Proving the ground-state spin of a six-site cluster with eight bonds as a site energy varies

The six sites have one orbital each, and the eight bonds are 1–2–3–4–5, 1–5, 1–6, 2–6 and 3–6. The Hamiltonian is H = −t Σ hᵢⱼ + U Σ nᵢ↑nᵢ↓, where hᵢⱼ = Σσ (c†ᵢσ cⱼσ + h.c.) hops along a bond. Here t = 1 and U = 4, so energies are in units of t.

Let H(λ) be this Hamiltonian with the energy of sites 4 and 5 raised by λ. E(S) is the finite model's lowest energy with four electrons and total spin S. Which spin is lowest at each point of 2 ≤ λ ≤ 5?

Lower bounds are rounded down, intervals where the spin is proved are rounded inwards, and those that contain a crossing outwards. Percentages come from the printed intervals.

Values on a grid prove nothing in between, but each E is a minimum of functions linear in λ, and so is concave. It therefore lies above the chord through any two lower bounds, between their points, and below the straight line ⟨H(λ)⟩ of any one trial state, whose slope is that state's occupation of the shifted sites. The lower bounds below come from verified Cholesky factorizations (the numbers of multiplets are 105 for S = 0 and 105 for S = 1; 0.09 s in all), and the lines from the lowest state at each point, rounded upwards.

λ | E(0) ≥ | line above E(0) | E(1) ≥ | line above E(1) | other spins ≥
2 | −3.4217 | −5.4208 + 0.9997λ | −3.6561 | −5.5226 + 0.9333λ | −1.4479
3 | −2.7299 | −3.559 + 0.2764λ | −2.8617 | −4.7577 + 0.6321λ | −0.8819
3.4 | −2.6320 | −3.3681 + 0.2166λ | −2.6379 | −4.2974 + 0.4882λ | −0.7414
3.5 | −2.6188 | −3.0112 + 0.1122λ | −2.5908 | −4.1802 + 0.4542λ | −0.7123
5 | −2.4937 | −2.8026 + 0.0618λ | −2.2130 | −2.55 + 0.0675λ | −0.4459

The lines above E(0) from λ = 3.5 and 5 meet at λ ≈ 4.139, at a height of −2.5468. The nearest rival chord, under E(1), is at −2.4299 there and clears both ends too, so S = 0 on that whole interval. Between λ = 3.4 and 3.5, the chord under E(0) minus the line −4.2974 + 0.4882λ above E(1) goes from 0.00552 to −0.0301, which gives S = 1 from 3.4 up to 3.415. Between λ = 3.5 and 3.4, the chord under E(1) minus the line −3.0112 + 0.1122λ above E(0) goes from 0.0277 to −0.00818, which gives S = 0 from 3.5 down to 3.423. The points were chosen one at a time, each near the middle of a long stretch that was still open. Using every interval's chords and the lines from its two ends, they decide this much:

point added | proved | share of the range left open
2 and 5 | S = 1 on (2, 2.37); S = 0 on (4.34, 5) | 66%
3 | S = 1 on (2, 3.25); S = 0 on (3.94, 5) | 23%
3.5 | S = 1 on (2, 3.378); S = 0 on (3.436, 5) | 1.9%
3.4 | S = 1 on (2, 3.415); S = 0 on (3.423, 5) | 0.27%

The triplet and the singlet cross somewhere in 3.415 ≤ λ ≤ 3.423. At λ = 3.4 their lines' slopes are 0.4882 and 0.2166, so raising λ favours the singlet.